The transverse-field Ising model on an 8-site fragment of the kagome lattice, at Γ = 0.5

With Pauli matrices on 8 sites, H = C − Γ Σ Xᵢ and C = Σ J ZᵢZⱼ over 10 bonds:
J = 1 on 1–2, 1–4, 2–3, 2–4, 3–5, 4–6, 5–7, 5–8, 6–7, 7–8
Bound the lowest energy E₀.

Bounds are rounded outwards (lower ones down, upper ones up), and the values g(b) are rounded down before they are summed. Errors come from the printed bounds.

C is least, −6, in 10 configurations, such as {2,5,6} down, which frustrates 1–4, 7–8. So −6 − 8×0.5 = −10 ≤ E₀ ≤ −6. Give each site half of its bonds' energy, of size at most ½Σ|J|. Xᵢ anticommutes with that, so E₀ ≥ −4×√(0.5² + 1²) − 4×√(0.5² + 1.5²) ≥ −10.797. That ignores frustration. Sharing out only 0.3C, and bounding the rest by C's minimum, E₀ ≥ −0.7×6 − 4×√(0.5² + 0.3²) − 4×√(0.5² + 0.45²) ≥ −9.224.

No off-diagonal element is positive, so E₀ ≥ min Hψ/ψ over configurations, for any ψ > 0 (Barta). Take ψ = r^(C/2) with r = 0.56. If flipping site i raises C by 2bᵢ, then Hψ/ψ = Σ g(bᵢ) with g(b) = −b/2 − 0.5×0.56ᵇ, which is at least −1.588 at b = 3, −1.157 at 2, −0.78 at 1, −0.5 at 0, −0.393 at −1, −0.595 at −2, −1.348 at −3. The worst configuration at each value of C:
C | configurations | down spins of the worst | Hψ/ψ
−6 | 10 | {2,5,6} | 2g(3) + 2g(2) + 2g(1) + 2g(0) ≥ −8.05
−4 | 32 | {2,4,5} | g(3) + 2g(2) + 2g(1) + 2g(0) + g(−1) ≥ −6.855
−2 | 64 | {2,5} | 2g(3) + g(2) + 2g(0) + 2g(−1) + g(−2) ≥ −6.714
0 | 64 | {3,4} | g(3) + g(2) + g(1) + 2g(0) + g(−1) + g(−2) + g(−3) ≥ −6.861
2 | 36 | {2,4} | g(2) + 2g(1) + 2g(0) + g(−2) + 2g(−3) ≥ −7.008
4 | 32 | {2} | g(3) + 2g(0) + g(−1) + 2g(−2) + 2g(−3) ≥ −6.867
6 | 16 | {1} | g(2) + 2g(−1) + 3g(−2) + 2g(−3) ≥ −6.424
10 | 2 | {} | 4g(−2) + 4g(−3) ≥ −7.772
So Barta's bound is E₀ ≥ −8.05.

The eigenvector certifies −7.46499 ≤ E₀ ≤ −7.46498. It has mean X ≈ 0.49, and weight ≈ 0.83 on the 10 minima of C. Optimized Barta and Rayleigh bounds, with sizes counted after symmetry, and errors from that upper end relative to the 1.46498 that it gains below −6:
  log ψ ∝ C (1 parameter): −8.040 (39%) and −7.224 (16%)
  a weight per bond (3 parameters): −7.809 (23%) and −7.340 (8.5%)
  + ZᵢZⱼ at distance 2 (6 parameters): −7.559 (6.4%) and −7.444 (1.4%)
  + all ZᵢZⱼ (10 parameters): −7.512 (3.2%) and −7.451 (0.95%)
  + any function of each bᵢ (11 parameters): −7.506 (2.8%) and −7.453 (0.82%)
Minimizing ⟨H⟩ subject only to ⟨O†O⟩ ≥ 0 needs no enumeration. It gives −7.918 (31%; 33 moments) with O spanned by 1 and single Paulis, −7.718 (17%; 59 moments) with bond ZZ too and −7.480 (1.0%; 295 moments, 0.1 s) with all bond strings.

The two simple lower bounds at other fields, each retuned, with wC shared out among the sites and the rest bounded by C's minimum:
Γ | w | anticommutation ≥ | r | Barta ≥ | E₀ ≤
0.25 | 0.15 | −7.62 | 0.441 | −6.87 | −6.61
1 | 0.6 | −12.45 | 0.686 | −10.96 | −10.04
3 | 1 | −26.07 | 0.8576 | −25.35 | −24.76
10 | 1 | −80.65 | 0.9522 | −80.45 | −80.24